Certified bond orders and spin densities of a C₁₂H₁₂ non-Kekulé diradical with one square in the Hubbard model

The molecule is C₁₂H₁₂, with the SMILES [CH2]C(=C)C=CC(=C)C1=CC([CH2])=C1. Its 12 carbons, numbered in that order, have one π orbital each, and the 12 bonds are 1–2–3, 4–5–6–7, 8–9–10–11, 2–4, 6–8, 8–12 and 10–12. The Hamiltonian is H = −t Σ hᵢⱼ + U Σ nᵢ↑nᵢ↓, where hᵢⱼ = Σσ (c†ᵢσ cⱼσ + h.c.) hops along a bond. Here t = 1 and U = 2, so energies are in units of t.

Consider the lowest state of this finite lattice model with 12 π electrons and total spin S = Sᶻ = 1, or the equal mixture if there are several. We bound its expectation values of 12 local operators X, such as h₁₀,₁₁, Sᶻ₁, n₁↑n₁↓ and S₁₀·S₁₁. A bond's order is ⟨hᵢⱼ⟩/2.

Bounds are rounded outwards (lower ones down, upper ones up). Ratios and percentages come from the printed numbers.

The Hückel levels are ±2.328, ±1.907, ±1.504, ±0.710, ±0.422 and 0 (twice), so 12 free electrons leave an open shell, with two in the two orbitals at 0. A Lanczos vector of spin 1 over 627,264 determinants shows that the lowest triplet has ⟨H⟩ ≤ −9.2121, against −8.5641 for the best determinant found, a correlation energy of 0.6480. So that triplet's ⟨X⟩ lies between the least and greatest values over all moments that obey its ceiling on ⟨H⟩, make ⟨A†B⟩ a positive semidefinite matrix, and have ⟨A†Z⟩ = 0 for Z = Σnᵢ − 12 and the total Sᶻ − 1 and S⁺. They are also invariant under particle–hole conjugation and the four permutations of the atoms that preserve H. A and B run over 1, cᵢσ, nᵢ, nᵢ↑nᵢ↓, cᵢ↑cᵢ↓ and the spins Sᵢ and the families below, together with adjoints, spin-rotated images and i ↔ j.

level | added | moments | ⟨H⟩ ≥ | room under the ceiling | room/correlation energy | seconds for all X
1 | nᵢ↓cᵢ↑ on the 12 atoms | 533 | −9.7555 | 0.5434 | 84% | 8.6
2 | Sᶻᵢcⱼ↑ + S⁻ᵢcⱼ↓ on the 12 bonds | 1002 | −9.4154 | 0.2033 | 31% | 33
3 | Sᶻᵢcₖ↑ + S⁻ᵢcₖ↓ on the 14 pairs i, k two bonds apart | 1864 | −9.3043 | 0.0922 | 14% | 120
4 | stationarity conditions, ⟨[H, A†B]⟩ = 0, true of any eigenstate, for A and B of the form cᵢ↑ or nᵢ↓cᵢ↑ | 1995 | −9.3032 | 0.0911 | 14% | 220

Each end of each interval on ⟨X⟩ has its own verified certificate.

X | free electrons | level 1 | level 2 | level 3 | level 4 | symmetry-averaged trial state
h₁₂ | 1.290 | [0.54, 1.42] | [0.83, 1.37] | [0.960, 1.321] | [1.016, 1.274] | 1.191
h₂₄ | 0.810 | [−0.08, 1.65] | [0.28, 1.37] | [0.437, 1.187] | [0.596, 1.019] | 0.781
h₄₅ | 1.661 | [0.25, 1.94] | [0.85, 1.83] | [1.131, 1.755] | [1.195, 1.681] | 1.521
h₉,₁₀ | 0.761 | [0.19, 1.27] | [0.39, 1.09] | [0.499, 0.976] | [0.603, 0.878] | 0.729
h₁₀,₁₁ | 1.672 | [0.22, 1.95] | [0.84, 1.85] | [1.099, 1.762] | [1.196, 1.693] | 1.523
h₁₀,₁₁ − h₉,₁₀ | 0.911 | [−0.88, 1.69] | [−0.16, 1.40] | [0.181, 1.221] | [0.351, 1.037] | 0.794
Sᶻ₁ | 0.250 | [−0.27, 0.47] | [−0.06, 0.42] | [0.065, 0.382] | [0.077, 0.350] | 0.292
Sᶻ₂ | 0.000 | [−0.28, 0.32] | [−0.25, 0.19] | [−0.211, 0.107] | [−0.143, 0.045] | −0.066
n₁↑n₁↓ | 0.188 | [0.01, 0.25] | [0.041, 0.178] | [0.060, 0.154] | [0.070, 0.141] | 0.105
n₂↑n₂↓ | 0.250 | [0.05, 0.37] | [0.102, 0.276] | [0.128, 0.244] | [0.134, 0.242] | 0.186
S₆·S₈ | −0.060 | [−0.66, 0.66] | [−0.37, 0.09] | [−0.253, 0.027] | [−0.239, 0.020] | −0.091
S₁₀·S₁₁ | −0.262 | [−0.71, 0.71] | [−0.57, −0.12] | [−0.510, −0.227] | [−0.457, −0.246] | −0.388

Level 2 proves that the interaction lowers ⟨n₁↑n₁↓⟩. Level 3 proves that bond 10–11 has a higher order than 9–10. No level proves that the interaction lowers ⟨S₁₀·S₁₁⟩ or that the spin density on atom 2 is negative, as in the trial state. Subtracting level 4's intervals of h₁₀,₁₁ and h₉,₁₀ would give [0.318, 1.090], 1.13 times as wide as bounding the difference itself. Stationarity narrows the intervals by 7% for n₂↑n₂↓ up to 44% for h₂₄.

A worse trial state raises the ceiling. At level 3 the interval for h₉,₁₀ then grows like this:

ceiling raised by | room | interval | width/√room
0 | 0.0922 | [0.499, 0.976] | 1.6
0.09 | 0.1822 | [0.394, 1.057] | 1.6
0.3 | 0.3922 | [0.220, 1.175] | 1.5
1 | 1.0922 | [−0.147, 1.354] | 1.4

From the first row to the third, the width goes as the room to the power 0.48, near the ½ expected if the least energy at fixed ⟨X⟩ is quadratic in ⟨X⟩.